Weighted clusters for the spin-1 Heisenberg model on a 1/6-depleted body-centred cubic lattice, J = (0.5, 1, 0.8, 1)

Spins 1 sit on an infinite body-centred cubic lattice with 1/6 of its sites removed. Its 3D cell has five sites (A1, A2, B, C1, C2), and C1(−1,0,0) is C1 shifted by (−1,0,0) cells. Each cell's 16 bonds form four symmetry classes:
class 1, J₁ = 0.5: A1–C1, A1–C1(−1,0,0), A1–C1(0,1,0), A2–C2, A2–C2(1,0,0), A2–C2(0,−1,0) (making sheets)
class 2, J₂ = 1: A1–B, A1–B(−1,0,0), A1–B(−1,−1,0), A2–B, A2–B(0,−1,0), A2–B(−1,−1,0) (making sheets)
class 3, J₃ = 0.8: A1–C2(0,0,1), A2–C1(0,0,−1) (making dimers)
class 4, J₄ = 1: A1–C2, A2–C1 (making dimers)
H = Σ J Sᵢ·Sⱼ counts each bond once, with ħ = 1. Bound the ground-state energy per site, e.

Bounds are rounded outwards (lower ones down, upper ones up), and a tiny safety margin can shift even round values. Gaps and percentages come from the printed numbers.

Let c₁, c₂, c₃, c₄ be the means of ⟨S·S⟩ over each class. Then e = 0.6 c₁ + 1.2 c₂ + 0.32 c₃ + 0.4 c₄. Adding angular momenta shows 3c₂ + c₃ + c₄ ≥ −6 on a five-arm star (A1, B, C2, B(−1,0,0), C2(0,0,1), B(−1,−1,0)), 3c₁ + 3c₂ + c₄ ≥ −8 on a seven-arm star (A1, B, C1, C2, B(−1,0,0), C1(−1,0,0), C1(0,1,0), B(−1,−1,0)) and 3c₁ + 3c₂ + c₃ + c₄ ≥ −9 on an eight-arm star. Multiplying by 0.2, 0.08 and 0.12 and summing gives e ≥ −2.9200.

Any state bounds e from above. These repeat a unit along the given cell vectors, perhaps with commuting or disjoint gates on top, so that interval arithmetic can evaluate them on the infinite lattice.
optimized unit | repeated by | e ≤
five unentangled spins | (1,0,0) (0,1,0) (0,0,1) | −2.52 + 10⁻⁶
five spins with 16 commuting gates exp(−iθSᶻSᶻ), one a bond, in local axes | (1,0,0) (0,1,0) (0,0,1) | −2.7255
two 10-site clusters | (1,2,1) (1,2,−1) (1,0,0) | −2.6401
one 10-site cluster joined by three 3-site gates | (1,2,0) (1,0,0) (0,0,1) | −2.6885

For Anderson's cluster bound, spread one cell's total couplings, 3 for c₁, 6 for c₂, 1.6 for c₃ and 2 for c₄, over the matching terms in a cluster, to make an operator W. Averaged over its symmetry copies, ⟨W⟩ = 5e in the ground state, so e ≥ λ/5 for its lowest eigenvalue λ. The weights can be tuned, and other terms added with weights that cancel over equivalent places, since neither changes that average. These are five of 32 clusters tried with tuned weights, each the best trade-off of bound and simplicity in its size range, except IV, picked as a weaker contrast:
I, a class-1 bond with four of its eleven neighbours: A1, C1, A2, C2(0,0,1), B, B(−1,−1,0)
II, a class-1 bond with five of its eleven neighbours: A1, C1, A2, C2, C2(0,0,1), B, B(−1,−1,0)
III, a class-1 bond with six of its eleven neighbours: A1, C1, A2, C2, C2(0,0,1), B(−1,0,0), B, B(−1,−1,0)
IV, a square with four of its 16 neighbours: A1, C1, A2, C2, B, B(−1,−1,0), A1(0,0,−1), A2(0,0,1)
V, a square with six of its 16 neighbours: A1, C1, A2, C2, B, B(−1,−1,0), B(−1,0,0), B(0,−1,0), C1(0,0,−1), C2(0,0,1)

The table has certified lower bounds on e, with the number of free weights in brackets. The gap is from a row's best bound to the best trial state's energy, relative to that energy's magnitude, 2.7255.
cluster | sites | bonds by class | equal weights | tuned weights | added pair terms | added four-site terms | gap | seconds
I | 6 | 1+4+1+1 | −3.2377 | −3.2208 (1) | −3.2208 (2) | none free | 18% | 0.2
II | 7 | 2+4+1+2 | −3.0779 | −3.0473 (3) | −3.0473 (8) | −3.0473 (18) | 12% | 0.3
III | 8 | 2+5+1+2 | −3.0152 | −2.9549 (4) | −2.9548 (16) | −2.9548 (41) | 8.4% | 0.6
IV | 8 | 2+4+2+2 | −3.2199 | none free | none free | none free | 18% | <0.1
V | 10 | 2+6+2+2 | −2.9409 | −2.9409 (1) | −2.9190 (8) | not run | 7.1% | 10
On V, tuned weights close none of the gap from −2.9409 and added pair terms 10%. The 7 sites of II beat the 8 of IV by 0.1726.

Number the sites of III from 1 to 8. Each row's terms share its weight evenly.
for | terms | equal weight | mean in a ground state of that W | tuned weight
c₁ | 1–2 | 1.5 | −1.208 | 2.8
c₁ | 3–4 | 1.5 | −1.338 | 0.2
c₂ | 1–6 | 1.2 | −1.131 | 2
c₂ | 1–7, 1–8 | 2.4 | −1.133 | 3.9
c₂ | 3–7, 3–8 | 2.4 | −1.234 | 0.1
c₃ | 1–5 | 1.6 | −1.238 | 1.6
c₄ | 1–4 | 1 | −1.076 | 1.9
c₄ | 2–3 | 1 | −1.160 | 0.1
Equal weights let c₂ be −1.234 on 3–7 but −1.131 on the equivalent 1–6. Tuning gives these two terms the weights 0.050 and 2.0, and both means become −1.151 in a mixture of the tuned W's lowest states. For total Sᶻ = 2, 3, 4, 5, 6, W's lowest levels are −14.7751, −14.7751, −14.7751, −14.3912, −13.9113, and no other sector goes below the least of them. With these rounded weights, interval Cholesky factorization proves W ≥ −14.7752, so e ≥ −2.9551. The table's −2.9549 comes from a separate certificate, with the weights tuned to seven decimals.

The best lower bound is the table's entry for V with added pair terms, whose certificate isn't printed. So −2.9190 ≤ e ≤ −2.7255, which is 0.2055 to 0.3990 below the unentangled state's −2.52. Quantum Monte Carlo on 1080 sites at temperature 1/20 gives an uncertified −2.7556 ± 0.0004, 84% of the way from the lower bound to the upper.
uncertified mean | optimum of cluster V | best trial state | difference × coefficient in e
c₁ | −1.2544 | −1.0288 | 0.1354
c₂ | −1.1353 | −1.0797 | 0.0667
c₃ | −1.0919 | −1.0998 | −0.0025
c₄ | −1.1365 | −1.1519 | −0.0062
The last column adds up to 0.1934, which differs from cluster V's gap of 0.1935 owing to rounding.

Retuning cluster III, without added terms, at other values of J₄ gives these bounds, beside its uncertified means:
J₄ | e ≥ | c₁ | c₂ | c₃ | c₄
0.25 | −2.6428 | −1.34 | −1.16 | −1.10 | −0.93
0.5 | −2.7397 | −1.32 | −1.16 | −1.10 | −1.01
0.75 | −2.8441 | −1.30 | −1.16 | −1.10 | −1.08
1.25 | −3.0715 | −1.26 | −1.14 | −1.08 | −1.19
1.5 | −3.1932 | −1.24 | −1.13 | −1.07 | −1.24
2 | −3.4501 | −1.20 | −1.11 | −1.05 | −1.32
Used as a trial state at another J₄, the original ground state has energy e + (0.4 c₄)(J₄ − 1), which can't be below that row's bound. Since e ≤ −2.7255, J₄ = 2 gives c₄ ≥ (−3.4501 + 2.7255)/0.4 ≥ −1.812 and J₄ = 0.25 gives c₄ ≤ (−2.6428 + 2.7255)/(−0.3) ≤ −0.275.